Quantum Max Cut on a graph with 11 vertices and 25 edges

On 11 qubits, hᵢⱼ = (1 − SWAPᵢⱼ)/2 projects on a singlet. Bound the top eigenvalue λ of Σ hᵢⱼ over the 25 edges 1–2, 1–5, 1–8, 1–11, 2–3, 2–6, 2–10, 3–4, 3–7, 3–8, 4–5, 4–10, 4–11, 5–6, 5–7, 6–7, 6–9, 6–10, 7–8, 7–9, 8–9, 8–11, 9–10, 9–11, 10–11.

Bounds are rounded outwards (lower ones down, upper ones up). Percentages come from the printed bounds, and the share of λ that the matching achieves is rounded down.

Any state's score bounds λ from below. A maximum cut, {1,3,6,7,10,11} | {2,4,5,8,9}, misses 1–11, 3–7, 4–5, 6–7, 6–10, 8–9, 10–11, and scores 18/2 as a product state. Singlets on the matching 1–11, 2–10, 3–7, 4–5, 6–9 leave 1/4 on the other edges, and score 5 + 20/4 = 10.

From above, a star of d edges has Σh ≤ (d+1)/2, so the positive parts of 2⟨h⟩ − 1 form a fractional matching. Its dual, yᵢ + yⱼ ≥ 1 with y = 1/2 on every vertex, gives λ ≤ (25 + 5.5)/2 = 15.25.

Squares of Hermitian operators are nonnegative, and expand by h² = h and {hᵢⱼ, hᵢₖ} = (hᵢⱼ + hᵢₖ − hⱼₖ)/2. Images are under the 10 symmetries generated by (2 5)(3 4)(7 10)(8 11) and (1 2)(3 5)(6 8)(10 11).
  (4 − 2(h₁,₂ + h₁,₅) − (h₁,₈ + h₁,₁₁))² = 16 − 8(h₁,₂ + h₁,₅) − 4.5(h₁,₈ + h₁,₁₁) − 2h₂,₅ − (h₂,₈ + h₂,₁₁ + h₅,₈ + h₅,₁₁) − 0.5h₈,₁₁, weight 12, 5 images
  (5 − 2(h₆,₉ + h₇,₉ + h₈,₉ + h₉,₁₀ + h₉,₁₁))² = 25 − 8(h₆,₉ + h₇,₉ + h₈,₉ + h₉,₁₀ + h₉,₁₁) − 2(h₆,₇ + h₆,₈ + h₆,₁₀ + h₆,₁₁ + h₇,₈ + h₇,₁₀ + h₇,₁₁ + h₈,₁₀ + h₈,₁₁ + h₁₀,₁₁), weight 24
  (3 − 2(h₁,₈ + h₁,₁₁ + h₈,₁₁))² = 9 − 6(h₁,₈ + h₁,₁₁ + h₈,₁₁), weight 23, 5 images
The weighted sum is ≥ 0, with constant 5×12×16 + 24×25 + 5×23×9 = 2595. Dropping non-edges, each coefficient of −h should reach 192:
  1–2, 1–5, 2–3, 3–4, 4–5: 2×12×8 = 192
  10 edges like 1–8: 12×4.5 + 23×6 = 192
  6–7, 6–10, 7–8, 8–11, 10–11: 12×0.5 + 24×2 + 23×6 = 192
  6–9, 7–9, 8–9, 9–10, 9–11: 24×8 = 192
So λ ≤ 2595/192 < 13.5157.

Diagonalization certifies 11.8413 ≤ λ ≤ 11.8414. Measured from the lower end, the stars are 29% off and these squares 14%. At level k of a hierarchy, a semidefinite program finds the best sum of squares of degree-k polynomials in Paulis or swaps:
  Pauli level 1 (9 moments): λ ≤ 15.2698, 29% off
  swap level 1 (123 moments): λ ≤ 12.5452, 5.9% off
  Pauli level 2 (123 moments, 0.1 s): λ ≤ 12.3745, 4.5% off

Uncertified ⟨h⟩ at swap level 1 (in brackets, one of several top eigenstates, symmetrized), for one edge of each symmetry class: 0.58 (0.56) on 1–2, 0.52 (0.51) on 1–8, 0.41 (0.31) on 6–7, 0.47 (0.48) on 6–9. The relaxation puts 17.875 on the 55 pairs within {1…11}, where a total spin ≥ 1/2 allows (11 − 1)(11 + 3)/8 = 17.5. That constraint alone gives 12.2835, closing 37% of the gap.

Total spin 11/2 scores 0. For each lower total spin S, the top eigenvalue, and its bound from swap level 1 with ⟨hS²⟩ = S(S+1)⟨h⟩ imposed:
  S = 9/2, irrep [10,1], dimension 11 − 1 = 10: x/2 ≈ 3.366, where x² − 10x + 22 = 0; bound 3.790
  S = 7/2, irrep [9,2], dimension 55 − 11 = 44: 6.654; bound 7.017
  S = 5/2, irrep [8,3], dimension 165 − 55 = 110: 9.043; bound 9.479
  S = 3/2, irrep [7,4], dimension 330 − 165 = 165: 10.618; bound 11.233
  S = 1/2, irrep [6,5], dimension 462 − 330 = 132: 11.841; bound 12.284
Only S = 1/2 has a bound reaching λ.

By the printed squares alone, the matching achieves 10/13.5157 ≥ 73.9% of λ.